The critical coupling of a confined well in three dimensions

(a) A particle in three dimensions is kept in r < 1, with ∂ψ/∂n = −ψ at r = 1. It has H = p² − λv, with ħ = 1 and v = 1. Enclose the coupling λ₁ above which it has a negative level with angular momentum ℓ = 1.
(b) As in (a), with ℓ = 3.

Bounds are rounded outwards (lower ones down, upper ones up), and β is rounded up. Gaps and percentages come from the rounded numbers as printed.

(a) Writing ψ = rYf(r), with Y a spherical harmonic, makes f a radial function in 5 dimensions, with ∇²f = f″ + 4f′/r and weight r⁴. The wall sets f′(1) = −2f(1). Let G invert f ↦ −∇²f; here Grⁿ = ((n + 4)/2 − rⁿ⁺²)/((n + 2)(n + 5)). Then 1/λ₁ is the top eigenvalue of the positive Birman–Schwinger operator K = Gv. The trace of K is (Gv)(0) = 1/5, so λ₁ ≥ 5.

For f > 0 and g = Kf, −∇²g = vf, so Barta's inequality and the Rayleigh quotient of g give inf f/g ≤ λ₁ ≤ ∫vfg/∫vg². Integrals use ∫rⁿ = 1/(n + 5) with the weight.

With f = 2 − r², vf = 2 − r² and g = (1/140)h, where h = 41 − 28r² + 5r⁴.
  (41 − 28r² + 5r⁴)(f/g − 34/5) = 6/5 + 252r²/5 − 34r⁴ = r²(252/5 − 34r²) + 6/5 ≥ 0
  ∫vfh = 82/5 − 97/7 + 38/9 − 5/11 = 21866/3465
  ∫vh² = 1681/5 − 328 + 398/3 − 280/11 + 25/13 = 251684/2145
So λ₁ ≥ 34/5 = 6.8 and λ₁ ≤ 140·(21866/3465)/(251684/2145) < 7.5295.

By the trace, K's other eigenvalues are at most 1/5 − 188763/1421290 ≤ 0.068 = β. This f has ∫vf² = 4/5 − 4/7 + 1/9 = 107/315, and Temple's inequality for K gives λ₁ ≥ (∫vfg − β∫vf²)/(∫vg² − β∫vfg) = (10933/242550 − 0.068·(107/315))/(62921/10510500 − 0.068·(10933/242550)) > 7.5227.

So 7.5227 ≤ λ₁ ≤ 7.5295, a gap of 0.090% of λ₁ itself. Numerically (uncertified) λ₁ ≈ 7.52793. On the same scale the lower bounds 5.0000, 6.8000 and 7.5227 miss it by 34%, 9.7% and 0.069%, and the upper by 0.021%.

(b) Writing ψ = r³Yf(r), with Y a spherical harmonic, makes f a radial function in 9 dimensions, with ∇²f = f″ + 8f′/r and weight r⁸. The wall sets f′(1) = −4f(1). Let G invert f ↦ −∇²f; here Grⁿ = ((n + 6)/4 − rⁿ⁺²)/((n + 2)(n + 9)). The trace of K is (Gv)(0) = 1/12, so λ₁ ≥ 12.

Integrals use ∫rⁿ = 1/(n + 9) with the weight.

With f = 3 − 2r², vf = 3 − 2r² and g = (1/132)h, where h = 21 − 22r² + 6r⁴.
  (21 − 22r² + 6r⁴)(f/g − 132/7) = 1056r²/7 − 792r⁴/7 = r²(1056/7 − 792r²/7) ≥ 0
  ∫vfh = 7 − 108/11 + 62/13 − 4/5 = 823/715
  ∫vh² = 49 − 84 + 736/13 − 88/5 + 36/17 = 6777/1105
So λ₁ ≥ 132/7 > 18.857 and λ₁ ≤ 132·(823/715)/(6777/1105) = 55964/2259 < 24.774.

With f = 21 − 22r² + 6r⁴, vf = 21 − 22r² + 6r⁴ and g = (1/156)h, where h = 147 − 182r² + 78r⁴ − 12r⁶.
  (147 − 182r² + 78r⁴ − 12r⁶)(f/g − 156/7) = 624r² − 5616r⁴/7 + 1872r⁶/7 = (1872/7)r²(r² − 3/2)² + 156r²/7 ≥ 0
  ∫vfh = 343 − 7056/11 + 6524/13 − 204 + 732/17 − 72/19 = 1785711/46189
  ∫vh² = 2401 − 53508/11 + 4312 − 2128 + 10452/17 − 1872/19 + 48/7 = 6063319/24871
So λ₁ ≥ 156/7 > 22.285 and λ₁ ≤ 156·(1785711/46189)/(6063319/24871) < 24.739.

So 22.285 ≤ λ₁ ≤ 24.739, a gap of 9.9% of λ₁ itself. Numerically (uncertified) λ₁ ≈ 24.7349. On the same scale the lower bounds 12.000, 18.857 and 22.285 miss it by 51%, 24% and 9.9%, and the upper bounds 24.774 and 24.739 by 0.16% and 0.017%.